Ising model on the square lattice, with J₁, J₂, J₃, J₅ and J₆

The infinite square lattice consists of the integer points (x, y), with metric R² = x² + y². Each site has a spin σ = ±1, and H = Σ J σᵢσⱼ, counting each pair once, with couplings labelled by symmetry class.

class | R² | example | pairs per site
1 | 1 | (0,0) to (1,0) | 2
2 | 2 | (0,0) to (1,1) | 2
3 | 4 | (0,0) to (2,0) | 2
5 | 8 | (0,0) to (2,2) | 2
6 | 9 | (0,0) to (3,0) | 2

Bound the ground-state energy per site, E₀, for (J₁, J₂, J₃, J₅, J₆) = (3, 2, −1, 1, 1), (20, −8, 7, 3, −3), (−3, −1, 1, 1, 1) and (−5, 4, 2, 1, 2).

With spatial averages C = ⟨σᵢσⱼ⟩, the energy per site is E = 2J₁C₁ + 2J₂C₂ + 2J₃C₃ + 2J₅C₅ + 2J₆C₆. An inequality that holds in every state of a small cluster can be averaged over all the cluster's symmetry images. That makes it a linear constraint on these moments in any configuration, periodic or not. Below, a, b, c, … are the values on a cluster's sites, in order, and brackets give the classes of their pairs. Each step adds a constraint that the last optimum violates, and minimizes E again. The steps were picked from a wider search, with the final certificate known.

For (3, 2, −1, 1, 1), E = 6C₁ + 4C₂ − 2C₃ + 2C₅ + 2C₆. Term by term, E ≥ −16 at the moments (C₁, C₂, C₃, C₅, C₆) = (−1, −1, 1, −1, −1).
On the right triangle a (0,0), b (1,0), c (0,1) [ab, ac in class 1; bc in 2], ⟨(a+b+c)²⟩ = 3 + 4C₁ + 2C₂ ≥ 1, as the sum is odd, so L₁ = 1 + 2C₁ + C₂ ≥ 0. It was −2 at the last optimum; now linear programming gives E ≥ −10 at (0, −1, 1, −1, −1).
On the right triangle a (0,0), b (2,0), c (0,2) [ab, ac in 3; bc in 5], (b+c−a)² ≥ 1 gives L₂ = 1 − 2C₃ + C₅ ≥ 0. It was −2; now E ≥ −8 at (0, −1, 0, −1, −1).
On (0,0), (1,1), (2,2) [ab, bc in 2; ac in 5], (a+b+c)² ≥ 1 gives L₃ = 1 + 2C₂ + C₅ ≥ 0. It was −2; now E ≥ −7 at (−1/2, 0, 0, −1, −1).
On (0,0), (1,0), (3,0) [ab in 1; bc in 3; ac in 6], (a+b+c)² ≥ 1 gives L₄ = 1 + C₁ + C₃ + C₆ ≥ 0. It was −1/2; now E ≥ −20/3 at (−1/3, −1/3, 1/3, −1/3, −1).
The certificate is E + 20/3 = (8/3)L₁ + (4/3)L₂ + (2/3)L₃ + (2/3)L₄ + (4/3)(1 + C₆), in which no term is negative. From above, a search of periodic cells suggests σ = −1 only where 3x + y ≡ 0, 1, 2 mod 6 (6-site cell). Per cell 8 of 12, 8 of 12, 4 of 12, 8 of 12 and 12 of 12 pairs are antiparallel, which matches the optimum, so E₀ = −20/3.
Relative to the ordering energy (a uniformly random configuration’s energy minus this one’s), 20/3, the gap went 140%, 50%, 20%, 5.0%, 0, and dropping one constraint reopens it to 80% (L₁), 35% (L₂), 20% (L₃) or 5.0% (L₄). For general couplings the multipliers are (2J₁ + 2J₂ − 2J₃ − 4J₅)/3 on L₁, (J₁ − 2J₂ − J₃ + 4J₅)/3 on L₂, (2J₂ + J₃ + 2J₅ − J₁)/3 on L₃, (2J₁ − 4J₂ + 4J₃ + 8J₅)/3 on L₄ and (4J₂ + 6J₆ − 2J₁ − 4J₃ − 8J₅)/3 on (1 + C₆). Varying J₃ alone, the proof holds for −3/2 ≤ J₃ ≤ 0. Above 0 the structure is beaten by σ = −1 only where 2x + y ≡ 0, 1 mod 4 (4-site cell), with moments (−1/2, 0, 0, −1, −1/2).

For (20, −8, 7, 3, −3), E = 40C₁ − 16C₂ + 14C₃ + 6C₅ − 6C₆. With L₁ to L₄, E ≥ −82 at (−1, 1, −1, −1, 1).
On (0,0), (1,0), (2,0) [ab, bc in 1; ac in 3], (a+b+c)² ≥ 1 gives L₅ = 1 + 2C₁ + C₃ ≥ 0. It was −2; now E ≥ −48 at (−1/2, 1, 0, −1, 1).
On the sites of L₃, (a−b+c)² ≥ 1 gives L₆ = 1 − 2C₂ + C₅ ≥ 0. It was −2; now E ≥ −42 at (−1, 1, 1, 1, 1).
On the sites of L₄, (a+b−c)² ≥ 1 gives L₇ = 1 + C₁ − C₃ − C₆ ≥ 0. It was −2; now E ≥ −34 at (−1/3, 1, −1/3, 1, 1).
On (0,0), (2,0), (1,1) [ac, bc in 2; ab in 3], (a+b−c)² ≥ 1 gives L₈ = 1 − 2C₂ + C₃ ≥ 0. It was −4/3; now E ≥ −94/3 at (−1/3, 1/3, −1/3, −1/3, 1).
On a (2,1), b (3,0), c (0,0), d (0,3) [ab in 2; da in 5; bc, cd in 6], one of a = b, b = c, c = d, d ≠ a must fail. Their failure rates obey (1 − C₂)/2 + 2(1 − C₆)/2 + (1 + C₅)/2 ≥ 1, or L₉ = 2 − C₂ + C₅ − 2C₆ ≥ 0. It was −2/3; now E ≥ −218/7 at (−3/7, 3/7, −1/7, −1/7, 5/7).
On the centred square a (0,0), b (2,0), c (1,1), d (0,2), e (2,2) [ac, bc, cd, ce in 2; ab, ad, be, de in 3; ae, bd in 5], ⟨(a+b−c+d+e)²⟩ = 5 − 8C₂ + 8C₃ + 4C₅ ≥ 1, so L₁₀ = 1 − 2C₂ + 2C₃ + C₅ ≥ 0. It was −2/7; now E ≥ −31 at (−1/2, 1/2, 0, 0, 1/2).
The certificate is E + 31 = 17L₅ + (11/2)L₆ + 6L₇ + 2L₈ + (1/2)L₁₀. Take σ = −1 only where x − y ≡ 0, 1, 3, 6 mod 8 (8-site cell). Per cell 12 of 16, 4 of 16, 8 of 16, 8 of 16 and 4 of 16 pairs are antiparallel, which matches the optimum, so E₀ = −31.
Relative to the ordering energy, 31, the gap went 165%, 55%, 35%, 9.7%, 1.1%, 0.46%, 0, and dropping one constraint reopens it to 27% (L₅), 12% (L₆), 35% (L₇), 6.5% (L₈) or 0.46% (L₁₀). As C₅ = (1/2)L₆ − L₈ + (1/2)L₁₀, any configuration within ε of E₀ has −(1/2)ε ≤ C₅ ≤ ε.

For (−3, −1, 1, 1, 1), E = −6C₁ − 2C₂ + 2C₃ + 2C₅ + 2C₆. With L₁ to L₁₀, E ≥ −10 at (1, 0, 0, −1, −1).
On the sites of L₅, (a−b+c)² ≥ 1 gives L₁₁ = 1 − 2C₁ + C₃ ≥ 0. It was −1; now E ≥ −7 at (1/2, 0, 0, −1, −1).
On the sites of L₄, (a−b+c)² ≥ 1 gives L₁₂ = 1 − C₁ − C₃ + C₆ ≥ 0. It was −1/2; now E ≥ −6 at (1/2, 0, 0, −1, −1/2).
On a (1,2), b (0,2), c (2,0), d (−1,0) [ab in 1; bc, da in 5; cd in 6], one of a = b, b ≠ c, c ≠ d, d ≠ a must fail. Their failure rates obey (1 − C₁)/2 + 2(1 + C₅)/2 + (1 + C₆)/2 ≥ 1, or L₁₃ = 2 − C₁ + 2C₅ + C₆ ≥ 0. It was −1; now E ≥ −11/2 at (1/2, 1/4, 0, −1/2, −1/2).
On a (0,0), b (1,0), c (2,0), d (0,1), e (0,2) [ab, ad, bc, de in 1; bd in 2; ac, ae in 3; be, cd in a further class 4, with R² = 5; ce in 5], ⟨(a−b+c−d+e)²⟩ = 5 − 8C₁ + 2C₂ + 4C₃ + 2C₅ − 4C₄ ≥ 1, so 2 − 4C₁ + C₂ + 2C₃ + C₅ − 2C₄ ≥ 0. On a (0,−2), b (−2,0), c (0,0), d (1,0), e (0,1) [cd, ce in 1; de in 2; ac, bc in 3; ad, be in 4; ab in 5; ae, bd in 6], ⟨(a+b−c+d+e)²⟩ = 5 − 4C₁ + 2C₂ − 4C₃ + 2C₅ + 4C₆ + 4C₄ ≥ 1, so 2 − 2C₁ + C₂ − 2C₃ + C₅ + 2C₆ + 2C₄ ≥ 0. Adding these two cancels C₄ and leaves 4 − 6C₁ + 2C₂ + 2C₅ + 2C₆ ≥ 0, or L₁₄ = 2 − 3C₁ + C₂ + C₅ + C₆ ≥ 0. It was −1/4; now E ≥ −16/3 at (1/2, 1/3, 0, −1/3, −1/2).
The certificate is E + 16/3 = (1/3)L₆ + L₁₀ + (4/3)L₁₁ + (4/3)L₁₂ + (2/3)L₁₄. Take σ = −1 only where 2x − y ≡ 0, 1, 2, 3, 4, 5 mod 12 (12-site cell). Per cell 6 of 24, 8 of 24, 12 of 24, 16 of 24 and 18 of 24 pairs are antiparallel, which matches the optimum, so E₀ = −16/3.
Relative to the ordering energy, 16/3, the gap went 88%, 31%, 13%, 3.1%, 0, and dropping one constraint reopens it to 3.1% (L₆), 13% (L₁₀), 13% (L₁₁), 13% (L₁₂) or 3.1% (L₁₄). For general couplings the multipliers are (4J₅ − 3J₁ − 4J₂ − 6J₃ − 9J₆)/6 on L₆, (J₁ + 2J₃ + 3J₆)/2 on L₁₀, (−3J₁ − 2J₂ − 4J₅ − 3J₆)/3 on L₁₁, (6J₆ − 2J₂ − 4J₅)/3 on L₁₂ and (2J₂ + 4J₅)/3 on L₁₄. Varying J₂ alone, the proof holds for −2 ≤ J₂ ≤ −1/2.

For (−5, 4, 2, 1, 2), E = −10C₁ + 8C₂ + 4C₃ + 2C₅ + 4C₆. With L₁ to L₁₄, E ≥ −44/3 at (1/3, −1, −1/3, 1, −1).
On the sites of L₁, (b+c−a)² ≥ 1 gives L₁₅ = 1 − 2C₁ + C₂ ≥ 0. It was −2/3; now E ≥ −23/2 at (1/4, −1/2, −1/2, 0, −3/4).
On the sites of L₈, (a+b+c)² ≥ 1 gives L₁₆ = 1 + 2C₂ + C₃ ≥ 0. It was −1/2; now E ≥ −32/3 at (1/3, −1/3, −1/3, 1/3, −1).
On a (0,0), b (1,0), c (2,0), d (−1,1), e (0,1), f (1,1), g (2,1), k (0,2), l (1,2), m (2,2), add these lines, whose means follow the arrows:
  −(ab + ae + bc + bf + cg + ef + ek + fg + fl + gm + kl + lm) → −12C₁
  4(bg + gl) + ad + af + be + cf + dk + el + fk + fm → 16C₂
  ac + ak + bl + cm + eg + km → 6C₃
  am + ck → 2C₅
  8dg → 8C₆
  3(bd + dl) − (al + bk + bm + ce + cl + em) → 0, in class 4
Over 2¹⁰ states the least sum is −12, so L₁₇ = 6 − 6C₁ + 8C₂ + 3C₃ + C₅ + 4C₆ ≥ 0. It was −10/3; now E ≥ −91/11 at (7/22, −2/11, −4/11, −7/11, −5/22).
On the sites of L₁₇, add:
  −(ab + bc + cg + de + ef + gm + kl + lm) − 2(ae + ek) − 4(bf + fg + fl) → −24C₁
  4(bg + gl) + ad + af + be + cf + dk + el + fk + fm → 16C₂
  4bl + 2ak + ac + cm + km − 3df → 6C₃
  am + ck → 2C₅
  4dg → 4C₆
  3(bd + dl) − (al + bk + bm + ce + cl + em) → 0, in class 4
Over 2¹⁰ states the least sum is −12, so L₁₈ = 6 − 12C₁ + 8C₂ + 3C₃ + C₅ + 2C₆ ≥ 0. It was −16/11; now E ≥ −334/43 at (14/43, 5/43, −13/43, −7/43, −42/43).
On a (1,−1), b (0,0), c (1,0), d (2,0), e (−1,1), f (0,1), g (1,1), k (2,1), l (0,2), m (1,2), o (2,2), add:
  −(bc + bf + cd + cg + dk + fg + fl + gk + gm + ko + lm + mo) → −12C₁
  bg + cf + ck + dg + fm + gl + go + km → 8C₂
  bd + bl + cm + do + fk + lo → 6C₃
  8ae + bo + dl → 10C₅
  4(am + ek) → 8C₆
  4(ak + em) − (bk + bm + cl + co + df + dm + fo + kl) → 0, in class 4
Over 2¹¹ states the least sum is −12, so L₁₉ = 6 − 6C₁ + 4C₂ + 3C₃ + 5C₅ + 4C₆ ≥ 0. It was −48/43; now E ≥ −68/9 at (1/3, 1/9, −1/3, 1/9, −1).
The certificate is E + 68/9 = (2/3)L₄ + (2/9)L₁₇ + (2/3)L₁₈ + (2/9)L₁₉ + (2/9)(1 + C₆). Take σ = −1 only at (0,−1), (1,−1), (−1,0), (0,0), (1,0), (−1,1), (0,1), (1,1), (−1,2), with periods (3,3), (3,−3) (18-site 3√2×3√2 cell). Per cell 12 of 36, 16 of 36, 24 of 36, 16 of 36 and 36 of 36 pairs are antiparallel, which matches the optimum, so E₀ = −68/9.
Relative to the ordering energy, 68/9, the gap went 94%, 52%, 41%, 9.5%, 2.8%, 0, and dropping one constraint reopens it to 5.9% (L₁₇), 5.9% (L₁₈) or 2.8% (L₁₉). Dropping just L₄ costs nothing. The simpler choice of σ = −1 only where x − y ≡ 0, 1, 2 mod 6 (6-site cell) has moments (1/3, 1/3, −1/3, 1/3, −1), so the certificate's nonzero terms are L₁₇ = 2, L₁₈ = 2 and L₁₉ = 2, and it lies (2/9)·2 + (2/3)·2 + (2/9)·2 = 20/9 above the lower bound.

The searches whose results were kept took 1 s.